A lower bound on the ¹S energy of Hf⁶²⁺, starting from three moments of the distance between electrons

In Hf⁶²⁺, N = 10 electrons move around a fixed nucleus of charge Z = 72. In atomic units their nonrelativistic Hamiltonian is H = Σ h_i + Σ 1/r_ij, with h = −½∇² − Z/r and the second sum over the 45 pairs. We bound E, the lowest energy with total spin S = 0, orbital angular momentum L = 0 and even parity, in the continuum and not just in a basis set. H conserves those and the z components of S and L, so we fix them all. States and levels of H always mean those of this sector. Working is shown rounded, but the final bounds have been verified in interval arithmetic from the exact integrals. Bounds on E are rounded outwards, and the windows between them come from the printed numbers. Some other working uses unrounded values, so its last digits may not match, and a number printed as zero may only be small.

Shells and pairs
The levels of h are −Z²/2n², which is −2592 for the K shell (1s) and −648 for the L shell (2s and 2p). Call everything orthogonal to them external, or X. There h ≥ −Z²/18 = −288. The lowest occupation of the shells is K²L⁸, with a one-electron energy of −2Z² = −10368. Its only ¹S term comes from the configuration 1s² 2s² 2p⁶.

The mean of any function of r₁₂ in a pair state is a combination of the direct and exchange radial integrals F^k and G^k of its k-th Legendre component. For Z = 1 these are:
integral | r₁₂ | 1/r₁₂ | 1/r₁₂²
F⁰(1s,1s) | 35/16 | 5/8 | 2/3
F⁰(1s,2s) | 1007/162 | 17/81 | 0.09007
G⁰(1s,2s) | −896/19683 | 16/729 | 512/10935
F⁰(1s,2p) | 2549/486 | 59/243 | 0.08833
G¹(1s,2p) | −896/2187 | 112/2187 | 256/3645
F⁰(2s,2s) | 2167/256 | 77/512 | 4/105
F⁰(2s,2p) | 2001/256 | 83/512 | 17/420
G¹(2s,2p) | −837/256 | 45/512 | 3/56
F⁰(2p,2p) | 1815/256 | 93/512 | 11/210
F²(2p,2p) | −165/256 | 45/512 | 2/21

They scale as 1/Z, Z and Z². Here are the pair states at Z = 72, with the mean number of pairs that the ¹S term has in each.
pair | number | integrals | ⟨r₁₂⟩ | ⟨1/r₁₂⟩ | ⟨1/r₁₂²⟩
1s² ¹S | 1 | F⁰ | 0.03038 | 45.00 | 3456
1s2s ¹S | 1 | F⁰ + G⁰ | 0.08570 | 16.69 | 709.6
1s2s ³S | 3 | F⁰ − G⁰ | 0.08697 | 13.53 | 224.2
1s2p ¹P° | 3 | F⁰ + (1/3)G¹ | 0.07095 | 18.71 | 579.3
1s2p ³P° | 9 | F⁰ − (1/3)G¹ | 0.07474 | 16.25 | 336.5
2s² ¹S | 1 | F⁰ | 0.1176 | 10.83 | 197.5
2s2p ¹P° | 3 | F⁰ + (1/3)G¹ | 0.09342 | 13.78 | 302.4
2s2p ³P° | 9 | F⁰ − (1/3)G¹ | 0.1237 | 9.562 | 117.3
2p² ¹S | 1 | F⁰ + (2/5)F² | 0.09489 | 15.61 | 469.0
2p² ³P | 9 | F⁰ − (1/5)F² | 0.1003 | 11.81 | 172.8
2p² ¹D | 5 | F⁰ + (1/25)F² | 0.09811 | 13.33 | 291.3
The pairs 2s² ¹S and 2p² ¹S have the same symmetry. The element between them, −G¹(2s,2p)/√3, is 0.02622 for r₁₂ and −3.654 for 1/r₁₂.

The upper bound
Summed over the pairs, the repulsion is 45.00 + 16.69 + 3·13.53 + 3·18.71 + 9·16.25 + 10.83 + 3·13.78 + 9·9.562 + 15.61 + 9·11.81 + 5·13.33 = 631, so the hydrogenic state has the energy −9737. With Z − q in place of Z in its orbitals, it has −2(Z² − q²) + 8.771(Z − q). That is least at q = 2.19, and gives E ≤ −9746. Hydrogenic orbitals with the separate charges 71.6 for 1s, 69.7 for 2s and 68.1 for 2p, made orthogonal in order of n, give E ≤ −9750.

A first lower bound
Bazley's inequality says that 1/r₁₂ ≥ Π(Π r₁₂ Π)⁻¹Π for any projector Π on pair states. For each pair we may choose Π according to where the other electrons are, since that commutes with everything that acts on the pair. Take Π to project on the KK, KL or LL pair states, whichever makes the number of K electrons 2. The resulting Hamiltonian conserves the occupation of the shells. With two K electrons, each pair within the K and L shells keeps a repulsion of 1/⟨r₁₂⟩. The exception is 2s² ¹S with 2p² ¹S, whose 2 × 2 matrix has to be inverted. That gives them 9.064 and 11.23, with −2.504 between them. All other pairs keep nothing.

In K²L⁸ the repulsion kept is 32.91 + 11.67 + 3·11.50 + 3·14.09 + 9·13.38 + 9.064 + 3·10.70 + 9·8.084 + 11.23 + 9·9.974 + 5·10.19 = 508, which gives an energy of −9860. In K²L⁷X, the K and L electrons must have spin 1/2. Of such terms, 1s² 2s² 2p⁵ ²P° keeps the least repulsion, 32.91 + 11.67 + 3·11.50 + (5/2)·14.09 + (15/2)·13.38 + 9.064 + (5/2)·10.70 + (15/2)·8.084 + (2/3)·11.23 + 6·9.974 + (10/3)·10.19 = 412. In the same way, each other occupation that occurs in the sector has a floor under its energy.
occupation | one-electron energy ≥ | lowest term | repulsion kept | floor
K²L⁷X | −10008 | 1s² 2s² 2p⁵ ²P° | 412 | −9596
K²L⁶X² | −9648 | 1s² 2s² 2p⁴ ³P | 327 | −9321
KL⁸X | −8064 | – | 0 | −8064
KL⁷X² | −7704 | – | 0 | −7704
L⁸X² | −5760 | – | 0 | −5760
Of the remaining occupations that symmetry doesn't rule out, K²L⁵X³ has the lowest floor, −9036.
Every floor is higher, so E ≥ −9861.

Spending the spare energy
The other occupations have energy to spare, and we can trade it for more repulsion in the lowest one. Write V = 1/r₁₂, W = Π(Π r₁₂ Π)⁻¹Π and Q = 1 − Π. Bazley's inequality loses Δ = ΠVΠ − W. For any operator Y, expanding (1 − r₁₂Y)†V(1 − r₁₂Y) ≥ 0 gives V ≥ Y + Y† − Y†r₁₂Y. With Y = (1 − τ)W + τVΠ, that is V ≥ ΠVΠ − (1 − τ)²Δ + τ(QVΠ + ΠVQ). The last term takes the pair out of Π, and we remove it by completing a square with any κ > 0:
V ≥ ΠVΠ − (1 − τ)²Δ − τ²σ²/κ − κQ, where σ² = ΠV²Π − (ΠVΠ)².
The best τ is Δκ/(Δκ + σ²), which recovers τΔ. In return, a pair that is outside Π now attracts with strength κ. We use this only where the other electrons' shells are those of K²L⁸ less a pair in Π, with its own κ and τ for KK, KL and LL pairs, and keep Bazley's inequality elsewhere.

For example, 1s2p ³P° has Δ = 16.25 − 1/0.07474 = 2.87 and σ² = 336.5 − 16.25² = 72.4. For small κ a class of pairs recovers about κΔ²/σ². Q can be divided as well. Let a pair with both electrons external pay κ′ in place of κ. If σ′² is the share of σ² that comes from such states, then σ²/κ becomes (σ² − σ′²)/κ + σ′²/κ′. Finding σ′² takes further exact integrals, beyond the three moments. Summed over the pairs:
pairs | Δ | σ² | σ′² | Δ²/σ²
KK | 12.1 | 1431 | 993 | 0.10
KL | 50.8 | 1893 | 702 | 1.4
LL | 60.9 | 1716 | 989 | 2.2

Each other occupation pays for every pair whose removal leaves the same shells as removing a pair from K²L⁸. Its spare energy, the height of its floor above −9860, has to cover both that payment and the gain in the bound.
occupation | spare energy | payment
K²L⁷X | 265 | 2κ_KL + 7κ_LL
K²L⁶X² | 539 | κ′_LL
KL⁸X | 1796 | κ_KK + 8κ_KL
KL⁷X² | 2156 | κ′_KL
L⁸X² | 4100 | κ′_KK

The occupation with the least to spare for each payment is K²L⁷X. A unit of its spare energy buys at first 1.4/2 = 0.68 from KL pairs or 2.2/7 = 0.31 from LL pairs, if κ′ = κ. It pays nothing for KK pairs, so only the other occupations limit κ_KK. We optimize the prices in several forms, to two digits, and note which occupation has the least left over.
form | κ_KK | κ_KL | κ_LL | κ′_KK | κ′_KL | κ′_LL | least left over | gain
all equal | 24 | 24 | 24 | 24 | 24 | 24 | K²L⁷X | 49
only KK pairs | 1700 | 0 | 0 | 1700 | 0 | 0 | KL⁸X | 11
only KK and KL pairs | 890 | 100 | 0 | 890 | 100 | 0 | K²L⁷X | 48
only KK and LL pairs | 1700 | 0 | 31 | 1700 | 0 | 31 | K²L⁷X | 43
κ′ = κ in each class | 1300 | 48 | 15 | 1300 | 48 | 15 | K²L⁷X | 61
all free | 1300 | 41 | 15 | 4000 | 2000 | 460 | K²L⁷X | 77

The proof
KK pairs: σ²/κ is 438/1300 + 993/4000 = 0.585, so take τ = 0.95 ≈ 12.1/(12.1 + 0.585). The loss is 0.05²·12.1 + 0.95²·0.585 = 0.558.
KL pairs: σ²/κ is 1191/41 + 702/2000 = 29.4, so take τ = 0.63 ≈ 50.8/(50.8 + 29.4). The loss is 0.37²·50.8 + 0.63²·29.4 = 18.6.
LL pairs: σ²/κ is 727/15 + 989/460 = 50.6, so take τ = 0.55 ≈ 60.9/(60.9 + 50.6). The loss is 0.45²·60.9 + 0.55²·50.6 = 27.7.
So K²L⁸ keeps a repulsion of 631 − 46 = 585, for an energy of −9783. After paying, the lowest other floors are −9596 − 2·41 − 7·15 = −9783 for K²L⁷X, −9321 − 460 = −9781 for K²L⁶X² and −5760 − 4000 = −9760 for L⁸X².

Result
−9784 ≤ E ≤ −9750. The window of 34 is 5.4% of the hydrogenic state's repulsion, where Bazley's inequality alone left 111.